Contact forces on a line: energy bounds for AAABBB with masses 4 : 1

Particles on a continuous line, at zero total momentum, have H = Σpᵢ²/2mᵢ − Σgᵢⱼ δ(xᵢ − xⱼ), with ħ = 1, masses m_A = 4 and m_B = 1, and couplings g_AA = 1, g_AB = 4 and g_BB = 1. Like particles are bosons. Bound the bottom E of the spectrum of AAABBB, and test its stability.

Bounds given as decimals are rounded outwards (lower ones down, upper ones up), and decimal values of ε down. Percentages come from the printed numbers.

Pairs. If the kinetic energy is shared out as Σaᵢⱼpᵢⱼ², with pᵢⱼ conjugate to xᵢ − xⱼ, each attractive pair contributes at least −g²/4a. With μ the reduced mass, the naive a = 1/(10μ) drops the pairs' overall motion, and Hall and Post's a = (mᵢ + mⱼ)/(2μΣm) does not. Their optimized version also mixes spectators' momenta into each pᵢⱼ (particles are numbered alphabetically). Percentages are gaps to the best upper bound, relative to its size.
The attractive pairs AA, AB and BB get a = (1/20, 1/8, 1/5) and E ≥ 3 × (−5) + 9 × (−32) + 3 × (−5/4) = −1227/4 (145%), or a = (2/15, 5/24, 2/15) and E ≥ 3 × (−15/8) + 9 × (−96/5) + 3 × (−15/8) = −3681/20 (47%). With p₁₂ = (p₁ − p₂)/2, p₁₄ = (p₁ − p₄)/2 + (3/17)(p₂ + p₃) + (4/17)(p₅ + p₆) and p₄₅ = (p₄ − p₅)/2, the shares can be a = (0.054629, 0.26759, 0.087962), rounded down, and E ≥ −156.8 (25%).

Orderings. Cut space into the orderings of the particles, and split each contact's g into shares y and y′ for the two orderings that meet there. In one ordering, give the particles numbers u that step up by y from left to right. Completing the squares |∂ᵢΨ + 2mᵢuᵢΨ|², with Σmu shifted to 0, absorbs those shares and leaves the energy ε = −2[Σmu² − (Σmu)²/Σm], so E ≥ min ε. One choice is y = g/2. Another is Barta's, 2mᵢuᵢ = −∂ᵢ ln ψ for ψ = exp(−Σκᵢⱼ|xᵢ − xⱼ|) with κ = μg, and then ε is ψ's local energy. Mirror images are counted together.
Here κ = 2 (AA), 16/5 (AB) and 1/2 (BB).
ordering | ε for y = g/2 | 2mu from ψ | its ε
AAABBB | −241/5 | −68/5, −48/5, −28/5, 43/5, 48/5, 53/5 | −889/5
AABABB | −931/5 | −68/5, −48/5, 11/5, 4/5, 48/5, 53/5 | −697/5
AABBAB | −859/5 | −68/5, −48/5, 11/5, 16/5, 36/5, 53/5 | −2621/25
AABBBA | −769/5 | −68/5, −48/5, 11/5, 16/5, 21/5, 68/5 | −1853/25
ABAABB | −769/5 | −68/5, −21/5, −16/5, 4/5, 48/5, 53/5 | −3389/25
ABABAB | −1696/5 | −68/5, −21/5, −16/5, 16/5, 36/5, 53/5 | −101
ABABBA | −1579/5 | −68/5, −21/5, −16/5, 16/5, 21/5, 68/5 | −1757/25
ABBAAB | −769/5 | −68/5, −21/5, −16/5, 16/5, 36/5, 53/5 | −101
BAAABB | −229/5 | −53/5, −36/5, −16/5, 4/5, 48/5, 53/5 | −4157/25
BAABAB | −859/5 | −53/5, −36/5, −16/5, 16/5, 36/5, 53/5 | −3293/25
Halving is limited by ABABAB, where u = (0, 2, 4, 6, 8, 10) and E ≥ −2[460 − 66²/15] = −1696/5 (171%). Barta's choice is limited by AAABBB, and gives E ≥ −889/5 (42%).

Best shares. Maximizing min ε, with y + y′ ≥ g at each contact, is a convex problem, whose solution is rounded here. The last column compares its multipliers with the orderings' probabilities in the best one-term trial state, each rounded so that they add up to 1.
ordering | y | ε | probability
AAABBB | 0.5, 0.5, 4.05, 0.5, 0.5 | −127.5 | 0.093 / 0.077
AABABB | 0.5, 2.06, −0.05, 3.57, 0.5 | −127.0 | 0.095 / 0.088
AABBAB | 0.5, 2.3, 0.5, 0.43, 3.2 | −127.3 | 0.072 / 0.079
AABBBA | 0.5, 2.51, 0.5, 0.5, 0.8 | −127.5 | 0.033 / 0.048
ABAABB | 0.16, 1.94, 0.5, 3.78, 0.5 | −127.1 | 0.113 / 0.109
ABABAB | 0.31, 1.7, 1.73, 0.22, 3.34 | −127.1 | 0.088 / 0.099
ABABBA | 0.46, 1.49, 2, 0.5, 0.66 | −127.1 | 0.042 / 0.060
ABBAAB | 0.52, 0.5, 2.27, 0.5, 3.54 | −127.2 | 0.085 / 0.098
BAAABB | 3.84, 0.5, 0.5, 3.96, 0.5 | −127.3 | 0.207 / 0.180
BAABAB | 3.69, 0.5, 2, 0.04, 3.48 | −127.4 | 0.172 / 0.162
So E ≥ −127.5, and with six decimals in y, E ≥ −127.2 (1.6%, 0.1 s).

Upper bounds. The state exp(−Σ c × gap between neighbours) is continuous if each rate c depends only on the two groups that the gap separates, and an ordering then has weight Π1/c, as does its mirror image.
Barta's ψ has c = 68/5 (A|AABBB), 53/5 (B|AAABB), 116/5 (AA|ABBB), 89/5 (AB|AABB), 101/5 (BB|AAAB), 144/5 (AAA|BBB) and 21 (AAB|ABB), and the weighted mean of its ε gives E ≤ −120.7. Rates (16, 9.7, 25, 20, 18, 26, 23) give −124.5, and a sum of six such terms gives −125.2 (4.4 s).

Result. The same method bounds the fragments, whose energies are the break-up thresholds. For the whole cluster, −127.2 ≤ E ≤ −125.2. The thresholds obey E(AAABB) ≥ −79.0, E(AABBB) ≥ −67.8, E(AABB) + E(AB) ≥ −47.6 and E(AAAB) + E(BB) ≥ −37.9, and the rest are no lower than the last, so AAABBB is stable by at least 46.